The order of the levels of the Debye-screened Cornell potential for charmonium

In the continuum in three dimensions, H = −0.625∇² + V(r), in GeV and GeV⁻¹, for two quarks of mass 1.6, with V(r) = −0.5e^(−0.1r)/r + 2(1 − e^(−0.1r)). A level's label starts with its number of radial nodes plus one. In what order do the lowest levels come, and how short a proof does each step have?

Bounds are rounded outwards (lower ones down, upper ones up), and each staircase's heights away from the curve that it bounds, sometimes with an extra margin. Gaps between levels come from the printed numbers.

At a fixed energy ε, w = √r times the radial function obeys w″ = Qw in the variable ln r, with Q = (ℓ + ½)² + 1.6r²(V − ε). By Sturm's theorem its zeros count the sector's levels below ε, and raising Q can only remove zeros. So a staircase above Q can prove that one level is below ε, and a staircase below Q that the next is above. The table lists consecutive levels from a validated integration, with the running number of states, not counting spin. It then gives the gap to the next level, between the middles of their intervals and relative to the lower one's binding energy below V(∞) = 2, a separating ε, and the fewest steps found for the two staircases, with at most 60 each and round radii.

level | E between | states | gap | ε | steps
1s | 0.361 and 0.362 | 1 | 23% | 0.6 | 5 + 3
1p | 0.742 and 0.743 | 4 | 10% | 0.78 | 16 + 11
2s | 0.871 and 0.872 | 5 | 9.7% | 0.95 | 16 + 10
1d | 0.981 and 0.982 | 10 | 11% | 1.03 | 11 + 12
2p | 1.0884 and 1.0885 | 13 | 8.6% | 1.14 | 18 + 9
1f | 1.1670 and 1.1671 | 20 | 2.1% | – | none found
3s | 1.1841 and 1.1842 | 21 | 8.5% | 1.23 | 31 + 26
2d | 1.2535 and 1.2536 | 26 | 9.0% | 1.3 | 16 + 10
1g | 1.3208 and 1.3209 | 35 | – | – | –

Two of these pairs of staircases are written out below. On a step of height ±k², let a be k times its length in ln r. Then y = w′/w becomes k(y + k tanh a)/(k + y tanh a) for +k², and k(y − k tan a)/(k + y tan a) for −k². A finite first step starts w at y = k, and the last step adds a zero if it's entered with y < −k. A wall is an infinitely high step, which starts w at zero or ends the count. Each row gives the radius where a step ends, its height (proved in interval arithmetic), a, the new y and the zeros so far. The proof itself uses unrounded a and y.

For 2s < 0.95, Q = 0.25 + 1.68r² + (−0.8r − 3.2r²)e^(−0.1r), and a staircase above Q must give at least two zeros:
r | height | a | y | zeros
0.275 | 0.26 | – | 0.5099 | 0
0.48 | −0.07 | 0.1474 | 0.3659 | 0
0.67 | −0.43 | 0.2187 | 0.1959 | 0
0.86 | −0.84 | 0.2288 | −0.01671 | 0
1.05 | −1.31 | 0.2285 | −0.2838 | 0
1.3 | −1.83 | 0.2889 | −0.7315 | 0
1.6 | −2.57 | 0.3329 | −1.527 | 0
2.9 | −3.52 | 1.116 | 8.085 | 1
3.6 | −7.49 | 0.5918 | 2.092 | 1
4.9 | −8.88 | 0.9187 | −0.9435 | 1
5.5 | −7.31 | 0.3123 | −2.047 | 1
6.1 | −4.58 | 0.2216 | −3.224 | 1
6.9 | 1.06 | 0.1269 | −5.116 | 1
8 | 12.88 | 0.5309 | −10.98 | 1
11 | 71.72 | 2.697 | 9.088 | 2
∞ | wall | – | – | 2

For 1d > 0.95, Q = 6.25 + 1.68r² + (−0.8r − 3.2r²)e^(−0.1r), and a staircase below Q must give no zeros:
r | height | a | y | zeros
1.6 | 2.47 | – | 1.572 | 0
2.1 | 0.85 | 0.2507 | 1.267 | 0
2.5 | −0.39 | 0.1089 | 0.9814 | 0
2.9 | −1.5 | 0.1818 | 0.6592 | 0
3.4 | −2.6 | 0.2565 | 0.2135 | 0
5.4 | −3.42 | 0.8555 | −1.691 | 0
6.1 | −1.66 | 0.1570 | −2.392 | 0
7 | 1.41 | 0.1634 | −3.264 | 0
8.3 | 7.92 | 0.4794 | −4.162 | 0
∞ | 22.96 | – | k ≈ 4.792 | 0

For 1d < 1.03, Q = 6.25 + 1.552r² + (−0.8r − 3.2r²)e^(−0.1r), and a staircase above Q must give at least one zero:
r | height | a | y | zeros
1.7 | 6.26 | – | 2.502 | 0
2.35 | 1.79 | 0.4332 | 1.729 | 0
2.9 | −0.63 | 0.1669 | 1.167 | 0
3.4 | −2.57 | 0.2550 | 0.6295 | 0
4 | −4.07 | 0.3279 | −0.05125 | 0
5.4 | −5.38 | 0.6961 | −2.027 | 0
6.1 | −3.34 | 0.2228 | −3.260 | 0
6.8 | 0.3 | 0.05950 | −4.994 | 0
7.8 | 8.57 | 0.4017 | −11.09 | 0
10.5 | 50.97 | 2.122 | 8.151 | 1
∞ | wall | – | – | 1

For 2p > 1.03, Q = 2.25 + 1.552r² + (−0.8r − 3.2r²)e^(−0.1r), and a staircase below Q must give at most one zero:
r | height | a | y | zeros
0.75 | 0.89 | – | 0.9434 | 0
1.1 | −0.13 | 0.1381 | 0.6551 | 0
1.4 | −1.14 | 0.2575 | 0.3219 | 0
1.7 | −2.22 | 0.2893 | −0.1142 | 0
2 | −3.34 | 0.2970 | −0.6867 | 0
2.35 | −4.64 | 0.3474 | −1.658 | 0
2.85 | −6.41 | 0.4884 | −4.606 | 0
6.1 | −10 | 2.406 | −0.7536 | 1
6.9 | −7.35 | 0.3341 | −1.876 | 1
7.8 | −3.05 | 0.2141 | −2.942 | 1
9.1 | 4.56 | 0.3292 | −4.027 | 1
∞ | 21.17 | – | k ≈ 4.601 | 1